Density-matrix bounds for BeBr₂ as the Be–Br1 bond stretches, (8e, 8o)

The model geometry is linear, with these bond lengths in Å: each Be–Br 1.95. From there Be–Br1 is set to r = 1.7, 1.95, 2.3, 2.8, 3.3, 3.9 and 4.9 Å, the pieces moving rigidly. At each point H is the Coulomb Hamiltonian of 8 electrons in the 8 natural orbitals of a ¹A₁ CASSCF/cc-pVDZ solution, with 33 inner orbitals (17 a₁, 2 a₂, 7 b₁, 7 b₂) kept full. This finite model is defined by its integrals in double precision, and its lower bounds say nothing about the continuum.

Orbitals at 1.95 Å (C2v labels; main atomic weights; outer means beyond the valence shells):
1 (a₁): σ on Br1; Br1 4p 84%, Be 2s 9%
2 (b₁), 3 (b₂): Br2 4pπ
4 (a₁): σ on Br2; Br2 4p 83%
5 (a₁): partly outer σ
6 (b₁), 7 (b₂): outer Br2 dπ
8 (a₁): partly outer σ

E(r) is H's lowest singlet eigenvalue, in millihartree (mEh) from −5159.564 hartree. The correlation energy will mean its depth below the restricted Hartree–Fock solution of H that is reached from Φ, the closed-shell determinant of these orbitals with most weight in that state. How do the lower bounds hold up along this path, and do MP2 or coupled cluster fall below them?

Energy bounds are rounded outwards (lower ones down, upper ones up), and MP2, CCSD and CCSD(T) energies towards E. The bounds' gaps, and the percentages that follow, come from the printed numbers.

⟨H⟩ is linear in the one- and two-electron density matrices (the moments), so its minimum under conditions that every state obeys is a lower bound, here certified in interval arithmetic. The minimizing moments are called the optimum. With annihilators a, occupations n = a†a and their total N, ⟨B†B⟩ ≥ 0 for any linear combination B of monomials aa (D), a†a† (Q) or a†a (G). For aaa (T1) or a†aa (T2), the three-electron terms cancel in ⟨B†B + BB†⟩ ≥ 0. The moments are spin-invariant, and obey the sum rules ⟨X(N − 8)⟩ = ⟨XS_z⟩ = 0 for X = 1 or a†a.

Full CI gives the trial state Ψ (¹A₁), which is numerically exact, so the gaps below are the lower bounds' own slack.
r | natural occupations | weight of Φ | correlation energy | E ≤
1.7 Å | 1.99 1.99 1.99 1.97 0.02 0.02 0.02 0.01 | 0.97 | 53.3 | −21.705
1.95 Å | 1.99 1.99 1.99 1.97 0.02 0.02 0.02 0.01 | 0.97 | 55.5 | −55.930
2.3 Å | 1.98 1.98 1.97 1.97 0.03 0.02 0.02 0.02 | 0.96 | 59.7 | −37.406
2.8 Å | 1.98 1.98 1.97 1.93 0.07 0.02 0.02 0.02 | 0.94 | 68.1 | 15.819
3.3 Å | 1.98 1.98 1.97 1.82 0.18 0.02 0.02 0.02 | 0.88 | 81.1 | 59.441
3.9 Å | 1.98 1.98 1.97 1.55 0.45 0.02 0.02 0.02 | 0.75 | 107 | 87.756
4.9 Å | 1.99 1.99 1.97 1.16 0.84 0.02 0.02 0.02 | 0.56 | 153 | 98.647

Lower bounds, with each gap as a share of the correlation energy:
r | DQ | DQG | DQG+T1 | DQG+T1+T2
1.7 Å | −250 (428%) | −25.86 (7.8%) | −22.451 (1.4%) | −21.778 (0.14%)
1.95 Å | −303 (445%) | −60.25 (7.8%) | −56.725 (1.4%) | −56.008 (0.14%)
2.3 Å | −308 (453%) | −42.00 (7.7%) | −38.285 (1.5%) | −37.493 (0.15%)
2.8 Å | −323 (498%) | 10.83 (7.3%) | 14.806 (1.5%) | 15.723 (0.14%)
3.3 Å | −349 (504%) | 54.10 (6.6%) | 58.236 (1.5%) | 59.339 (0.13%)
3.9 Å | −349 (408%) | 82.23 (5.2%) | 86.375 (1.3%) | 87.653 (0.096%)
4.9 Å | −339 (286%) | 93.23 (3.5%) | 97.353 (0.85%) | 98.550 (0.063%)
mean seconds | 0.05 | 0.09 | 0.2 | 1.4

Next is the DQG optimum, uncertified. An eigenvalue is the least value of a condition's mean square over B with coefficients of norm 1 (– if above −10⁻⁵).
r | DQG gap | largest difference from Ψ's occupations | T1 eigenvalue | T2 eigenvalue | gap closed by T1
1.7 Å | 4.155 | 0.0046 | −0.0052 | −0.0072 | 82%
1.95 Å | 4.32 | 0.0048 | −0.0053 | −0.0074 | 82%
2.3 Å | 4.594 | 0.0051 | −0.0054 | −0.0077 | 81%
2.8 Å | 4.989 | 0.0053 | −0.0056 | −0.0081 | 80%
3.3 Å | 5.341 | 0.0056 | −0.0058 | −0.0083 | 77%
3.9 Å | 5.526 | 0.0059 | −0.0067 | −0.0087 | 75%
4.9 Å | 5.417 | 0.0059 | −0.0067 | −0.0089 | 76%

At 1.95 Å, Ψ has the leading weights |22220000⟩ 0.965, |02220002⟩ 0.0059, |21211100⟩ 0.0053 (digits are occupations of that point's natural orbitals, in order). The DQG optimum violates T2, for example on orbitals 2 [Br2 4pπ], 4 [σ on Br2], 5 [partly outer σ] and 6 [outer Br2 dπ]. Take B₁ = a†₆↓a₆↑a₄↑ and B₂ = a†₅↓a₆↑a₂↑ (braces are anticommutators).
rounded mean of | Ψ | DQG
{B₁†, B₁} = n₄↑n₆↑(1−n₆↓) + (1−n₄↑)(1−n₆↑)n₆↓ = n₆↓ + n₄↑n₆↑ − n₄↑n₆↓ − n₆↑n₆↓ | 0.0041 | 0.0033
{B₂†, B₂} = n₂↑(1−n₅↓)n₆↑ + (1−n₂↑)n₅↓(1−n₆↑) | 0.0027 | −0.0006
{B₁†, B₂} = −[n₆↑ + (1−n₆↑)]a†₄↑a†₅↓a₆↓a₂↑ = −a†₄↑a†₅↓a₆↓a₂↑ | −0.0023 | −0.0035
The last column's −0.0006 for B₂ is already impossible, and the cross term makes it worse. For B = B₁ + B₂, ⟨B†B + BB†⟩ = 0.0033 − 0.0006 − 2×0.0035 = −0.0043, against 0.0022 in Ψ. Alone, this 2×2 block gives E ≥ −59.84, closing 9.5% of the gap.

That optimum also violates T1, for example on orbitals 2, 3 [Br2 4pπ] and 6, 7 [outer Br2 dπ]. Take B₁ = a₆↑a₃↓a₃↑ and B₂ = a₇↓a₃↑a₂↑.
rounded mean of | Ψ | DQG
{B₁†, B₁} = n₃↑n₃↓n₆↑ + (1−n₃↑)(1−n₃↓)(1−n₆↑) = 1 − n₃↑ − n₃↓ − n₆↑ + n₃↑n₃↓ + n₃↑n₆↑ + n₃↓n₆↑ | 0.0100 | 0.0091
{B₂†, B₂} = n₂↑n₃↑n₇↓ + (1−n₂↑)(1−n₃↑)(1−n₇↓) | 0.0060 | 0.0017
{B₁†, B₂} = −[n₃↑ + (1−n₃↑)]a†₃↓a†₆↑a₇↓a₂↑ = −a†₃↓a†₆↑a₇↓a₂↑ | −0.0050 | −0.0062
In the last column the cross term's size exceeds the Cauchy–Schwarz limit √(0.0091×0.0017) = 0.0039. For B = B₁ + 2B₂, ⟨B†B + BB†⟩ = 0.0091 + 4×0.0017 − 4×0.0062 = −0.0089, against 0.0140 in Ψ. Alone, this 2×2 block gives E ≥ −60.04, closing 4.9% of the gap.

At 3.9 Å, where the DQG gap is largest in mEh, Ψ has the leading weights |22220000⟩ 0.751, |22202000⟩ 0.220, |12120110⟩ 0.0041. The DQG optimum violates T2, for example on orbitals 1 [Br2 4pπ], 3 [σ on Br2], 6 [partly outer σ] and 7 [partly outer Br2 dπ]. Take B₁ = a†₇↓a₇↑a₃↑ and B₂ = a†₆↓a₇↑a₁↑.
rounded mean of | Ψ | DQG
{B₁†, B₁} = n₃↑n₇↑(1−n₇↓) + (1−n₃↑)(1−n₇↑)n₇↓ = n₇↓ + n₃↑n₇↑ − n₃↑n₇↓ − n₇↑n₇↓ | 0.0043 | 0.0027
{B₂†, B₂} = n₁↑(1−n₆↓)n₇↑ + (1−n₁↑)n₆↓(1−n₇↑) | 0.0028 | −0.0007
{B₁†, B₂} = −[n₇↑ + (1−n₇↑)]a†₃↑a†₆↓a₇↓a₁↑ = −a†₃↑a†₆↓a₇↓a₁↑ | 0.0023 | 0.0034
The last column's −0.0007 for B₂ is already impossible, and the cross term makes it worse. For B = B₁ − B₂, ⟨B†B + BB†⟩ = 0.0027 − 0.0007 − 2×0.0034 = −0.0048, against 0.0025 in Ψ. Alone, this 2×2 block gives E ≥ 82.68, closing 8.1% of the gap.

That optimum also violates T1, for example on orbitals 3 [σ on Br2], 5 [σ*(Be–Br1)] and 6 [partly outer σ]. For B = a₆↑a₅↑a₃↑, {B†, B} = n₃↑n₅↑n₆↑ + (1−n₃↑)(1−n₅↑)(1−n₆↑) = 1 − n₃↑ − n₅↑ − n₆↑ + n₃↑n₅↑ + n₃↑n₆↑ + n₅↑n₆↑ has the mean 0.004 in Ψ, but −0.003 in that optimum. Alone, this inequality gives E ≥ 82.27, closing 0.7% of the gap.

At 4.9 Å, Ψ has the leading weights |22220000⟩ 0.563, |22202000⟩ 0.408, |12120110⟩ 0.0030. The DQG optimum violates T2, for example on orbitals 1 [Br2 4pπ], 3 [σ on Br2], 6 [outer Br2 dσ] and 7 [outer Br2 dπ]. Take B₁ = a†₇↓a₇↑a₃↑ and B₂ = a†₆↓a₇↑a₁↑.
rounded mean of | Ψ | DQG
{B₁†, B₁} = n₃↑n₇↑(1−n₇↓) + (1−n₃↑)(1−n₇↑)n₇↓ = n₇↓ + n₃↑n₇↑ − n₃↑n₇↓ − n₇↑n₇↓ | 0.0041 | 0.0025
{B₂†, B₂} = n₁↑(1−n₆↓)n₇↑ + (1−n₁↑)n₆↓(1−n₇↑) | 0.0027 | −0.0008
{B₁†, B₂} = −[n₇↑ + (1−n₇↑)]a†₃↑a†₆↓a₇↓a₁↑ = −a†₃↑a†₆↓a₇↓a₁↑ | 0.0022 | 0.0034
The last column's −0.0008 for B₂ is already impossible, and the cross term makes it worse. For B = B₁ − B₂, ⟨B†B + BB†⟩ = 0.0025 − 0.0008 − 2×0.0034 = −0.0051, against 0.0024 in Ψ. Alone, this 2×2 block, the better of two tried, gives E ≥ 93.69, closing 8.5% of the gap.

MP2, CCSD (iterated from the CISD amplitudes) and CCSD(T) are floating-point values for the same H, on the restricted Hartree–Fock solution that Φ relaxes to. A value below a lower bound is marked with the first rung that shows it. Unmarked values lie above E.
r | HOMO–LUMO gap (hartree) | MP2 | CCSD | CCSD(T)
1.7 Å | 0.91 | −13.8 | −21.571 | −21.586
1.95 Å | 0.85 | −47.4 | −55.782 | −55.804
2.3 Å | 0.71 | −27.3 | −37.232 | −37.274
2.8 Å | 0.49 | 30.1 | 16.05 | 15.953
3.3 Å | 0.35 | 81.4 | 59.79 | 59.530
3.9 Å | 0.24 | 125.7 | 88.34 | 87.40 < DQG+T1+T2
4.9 Å | 0.15 | 156.0 | 99.39 | 95.9 < DQG+T1
CCSD(T) is below this H's exact energy at 3.9 Å and 4.9 Å, at 4.9 Å by at least 98.550 − 95.9 = 2.65 mEh (1.7% of the correlation energy).

One point's lower bound and another's upper bound enclose E(4.9 Å) − E(1.95 Å), which the trial energies put at 154.577.
conditions | at least | at most | width over that
DQG | 93.23 − (−55.930) = 149.16 | 98.647 − (−60.25) = 158.897 | 6.3%
DQG+T1 | 97.353 − (−55.930) = 153.283 | 98.647 − (−56.725) = 155.372 | 1.4%
DQG+T1+T2 | 98.550 − (−55.930) = 154.48 | 98.647 − (−56.008) = 154.655 | 0.11%
DQG proves that 1.95 Å is the lowest of these points in this orbital space, whereas DQ cannot rule out 1.7 Å, 2.3 Å, 2.8 Å, 3.3 Å, 3.9 Å or 4.9 Å.